Weighted Anderson clusters for the spin-(1, 1, ½, ½) Heisenberg polyacene strip

Each cell n ∈ ℤ has spins aₙ, bₙ, cₙ and dₙ of lengths 1, 1, ½ and ½ (ħ = 1), and

H = Σₙ [aₙ·cₙ + bₙ·dₙ + cₙ·aₙ₊₁ + dₙ·bₙ₊₁ + aₙ·bₙ].

Bound the ground-state energy per cell, e, by sharing each coupling among its copies in a finite cluster, equally and then optimally.

Gaps and percentage ranges come from the printed, rounded bounds, and the ranges are rounded outwards (lower ends down, upper ends up).

If the translates of K add up to H, then e is at least K's lowest level. All bounds are verified and rounded outwards. On the consecutive sites b₁, c₁, d₁, a₂, b₂, c₂ (written b₁…c₂), equal shares give

K = a₂·c₂ + b₁·d₁ + c₁·a₂ + d₁·b₂ + a₂·b₂.

The sectors of K begin at −4.051 for total spin ½ (13 multiplets), −4.410 for 3/2 (17), −2.662 for 5/2 (12), −0.238 for 7/2 (5) and 3 for 9/2 (1). So e ≥ −4.410.

On a₁…c₂, equal shares give

K = (1/2) (a₁·c₁ + a₂·c₂ + a₁·b₁ + a₂·b₂) + b₁·d₁ + c₁·a₂ + d₁·b₂.

The lowest sectors of K begin at −4.42104 for total spin ½ (30 multiplets), −3.962 for 3/2 (42), −3.077 for 5/2 (34) and −1.878 for 7/2 (18). So e ≥ −4.422.

The lowest multiplet has ⟨a₁·c₁⟩ = −0.57 and ⟨a₂·c₂⟩ = −0.74; ⟨a₁·b₁⟩ = −1.66 and ⟨a₂·b₂⟩ = −1.34. To first order, moving part of a positive coupling to a copy with a higher mean raises the level. Optimizing and rounding gives

K = 0.5 a₁·c₁ + 0.5 a₂·c₂ + b₁·d₁ + c₁·a₂ + d₁·b₂ + 0.25 a₁·b₁ + 0.75 a₂·b₂.

The lowest sectors of K begin at −4.37404 for total spin ½, −4.048 for 3/2, −3.443 for 5/2 and −2.073 for 7/2. So e ≥ −4.375. This cluster's −4.372 in the table below uses the shares before rounding.

Matrix-product states of bond dimension χ give e ≤ −3.610 (χ = 2), −4.046 (χ = 4), −4.093 (χ = 8), −4.124 (χ = 16), −4.125 (χ = 32) and −4.126 (χ = 48). For 10 of the 20 clusters tried, picked by their results, the table has the lower bound with equal shares, that level's total spin, and the bound with optimized shares. A gap is the distance to −4.126 as a fraction of |e| ≈ 4.126.

cluster | spins | states | equal shares | total spin | gap | optimized | gap | time
c₁…d₂ | 6 | 144 | −4.646 | 0 | 13% | −4.646 | 13% | 0.02 s
b₁…c₂ | 6 | 216 | −4.410 | 3/2 | 6.9% | −4.410 | 6.9% | 0.01 s
d₁…a₃ | 6 | 216 | −4.410 | 3/2 | 6.9% | −4.410 | 6.9% | 0.01 s
a₁…b₂ | 6 | 324 | −4.525 | 0 | 9.7% | −4.525 | 9.7% | 0.01 s
a₁…c₂ | 7 | 648 | −4.422 | ½ | 7.2% | −4.372 | 6.0% | 0.04 s
a₁…d₂ | 8 | 1296 | −4.508 | 0 | 9.3% | −4.320 | 4.7% | 0.07 s
c₁…c₃ | 9 | 2592 | −4.368 | ½ | 5.9% | −4.280 | 3.7% | 0.1 s
a₁…a₃ | 9 | 3888 | −4.377 | 1 | 6.1% | −4.253 | 3.1% | 0.1 s
b₁…c₃ | 10 | 7776 | −4.290 | 3/2 | 4.0% | −4.219 | 2.3% | 0.2 s
b₁…d₃ | 11 | 15552 | −4.289 | 1 | 4.0% | −4.211 | 2.1% | 0.6 s

So −4.211 ≤ e ≤ −4.126. The lower bound comes from the row b₁…d₃, whose shares are listed below. Optimized, a₁…a₃ already beats the −4.289 of eleven spins with equal shares. The cluster c₁…d₂, which cuts a₁·c₁, b₁·d₁ on the left and c₂·a₃, d₂·b₃ on the right, leaves an optimized gap of 0.520, which is 1.8 times the 0.284 of b₁…c₂, which cuts a₁·c₁, d₀·b₁, a₁·b₁ on the left and b₂·d₂, c₂·a₃ on the right. On c₁…c₃ optimizing gains 0.088. With the rest kept equal, reweighting aₙ·cₙ alone recovers 6% of the unrounded gain; cₙ·aₙ₊₁ alone, 46%; dₙ·bₙ₊₁ alone, 54%; aₙ·bₙ alone, 30% (separate gains need not add up).

On b₁…d₃, the rounded shares below, listed from left to right, prove e ≥ −4.211. At the optimum, some state of the lowest level gives all copies of a term one mean. The means are uncertified.

term | copies' means at equal shares | new shares | common mean at the optimum | trial state
aₙ·cₙ | −0.63, −0.87 | 0.78, 0.22 | −0.697 | −0.672
bₙ·dₙ | −0.70, −0.58, −0.82 | 0.28, 0.6, 0.12 | −0.690 | −0.672
cₙ·aₙ₊₁ | −0.85, −0.67 | 0.34, 0.66 | −0.706 | −0.672
dₙ·bₙ₊₁ | −0.71, −0.75 | 0.58, 0.42 | −0.688 | −0.672
aₙ·bₙ | −1.39, −1.32 | 0.66, 0.34 | −1.430 | −1.438

The classical energy is −3, so fluctuations deepen it by 37.5 to 40.4%. Linear spin-wave theory gives −4.0412, above [−4.211, −4.126].

With coupling J on aₙ·bₙ, the cluster a₁…c₂ has these rounded best shares. The upper bounds use χ ≤ 16.

J | equal-share bound | shares of aₙ·cₙ | aₙ·bₙ | e ≥ | e ≤
0.25 | −3.399 | 0.75, 0.25 | 0, 0.25 | −3.317 | −3.142
0.5 | −3.713 | 0.7, 0.3 | 0.1, 0.4 | −3.651 | −3.441
1.5 | −5.198 | 0.25, 0.75 | 0.25, 1.25 | −5.136 | −4.871
2 | −6.013 | 0.2, 0.8 | 0.3, 1.7 | −5.938 | −5.664